A moment hierarchy for spins 5/2 on a ring of 12

All 12 sites have spin s = 5/2. H = Σ J Sᵢ·Sⱼ over 12 bonds:
J = 1 on 1–2, 1–12, 2–3, 3–4, 4–5, 5–6, 6–7, 7–8, 8–9, 9–10, 10–11, 11–12
It has 2.2×10⁹ states and 24 site symmetries. Enclose its ground-state energy E₀.

Bounds are rounded outwards (lower ones down, upper ones up). Gaps and percentages come from the printed bounds.

Luttinger–Tisza. The matrix J has det(x − J) = x²(x + 2)(x + 1)²(x − 1)²(x − 2)(x² − 3)². Its lowest eigenvalue is −2, so J + μ ⪰ 0 for μ = 2. Then H + ½Σ μSᵢ² is a sum of squares, and E₀ ≥ −½Σ μ s(s+1) = −½(12×2×8.75) ≥ −105.000. With s² instead, unentangled states have ⟨H⟩ ≥ −75.000.

Or split H into solvable pieces and their symmetry images, and add up the minima. S(A) sums the spins on the sites A:
  0.5 S₁·S(2,12) ≥ −0.5×(5/2)×(5 + 1) = −7.5 [12 images]
Pairs in several pieces get their full J: 2×0.5 = 1 on 1–2 (and pairs equivalent by symmetry). So E₀ ≥ −12×7.5 = −90. Luttinger–Tisza's optimum would make 0.5 S₁·S(2,12) ≈ −8.8, below its minimum.

Matrix-product states of spin 0 keeping 10, 30 and 100 multiplets (1 s) certify E₀ ≤ −86.522, −86.676 and −86.678. From below, minimize ⟨H⟩ over moments that obey ⟨O†O⟩ ≥ 0 for O in a growing span of operators, and two commutator conditions that any ground state meets. Quadratics are Sᵢ·Sⱼ, Sᵢ×Sⱼ and the symmetric traceless tensors SᵢᵃSⱼᵇ (also with i = j). Gaps are relative to the best trial energy, −86.678:
  the identity and the 12 spins, which is Luttinger–Tisza with the best μ (6 moments, <0.1 s): E₀ ≥ −105.000, gap 21%
  + quadratics on the 12 bonds (33 moments, <0.1 s): E₀ ≥ −87.459, gap 0.90%
  + quadratics on 24 pairs within distance 2 (64 moments, <0.1 s): E₀ ≥ −87.320, gap 0.74%
  + quadratics on all 66 pairs (126 moments, 0.1 s): E₀ ≥ −86.982, gap 0.35%
  + ⟨[H, Sᵢ·Sⱼ×Sₖ]⟩ = 0 (126 moments, <0.1 s): E₀ ≥ −86.962, gap 0.33%
  + ⟨[O†, [H, O]]⟩ ≥ 0 (126 moments, 0.3 s): E₀ ≥ −86.872, gap 0.22%
  + Sᵢ(Sⱼ·Sₖ) and Sᵢ·Sⱼ×Sₖ on connected sites (219 moments, 0.3 s): E₀ ≥ −86.725, gap 0.054%
So −7.2271 ≤ E₀/12 ≤ −7.2231. Entanglement gains at least −75 + 86.678 = 11.678, and the enclosure's width, 0.047, is 0.40% of that.

The quadratics gain 18.018 in reaching −86.982. That bound falls to −87.985 (6% of the gain lost) without Sᵢ·Sⱼ, falls to −98.999 (67% of the gain lost) without Sᵢ×Sⱼ and barely changes without the tensors.

Uncertified mean ⟨Sᵢ·Sⱼ⟩ in the last relaxation (trial state in brackets):
  distance 1: −7.23 (−7.22) on 12 pairs like 1–2
  distance 2: 5.65 (5.66) on 12 pairs like 1–3
  distance 3: −5.24 (−5.27) on 12 pairs like 1–4
  distance 4: 4.87 (4.90) on 12 pairs like 1–5
  distance 5: −4.75 (−4.79) on 12 pairs like 1–6
  distance 6: 4.66 (4.70) on 6 pairs like 1–7
The pieces' gap of 3.8% arises as the trial state's unrounded correlations give 0.5 S₁·S(2,12) ≈ −7.22 against −7.5.

With ⟨H⟩ at most the trial energy, quadratics and commutators certify that in any ground state ⟨Sᵢ·Sⱼ⟩, averaged over the 12 pairs like 1–3, is in [5.52, 5.73], out of [−8.75, 6.25]. Likewise S(S+1) ≤ 1.3, so the total spin is 0. As no loop is frustrated, Lieb–Mattis agrees.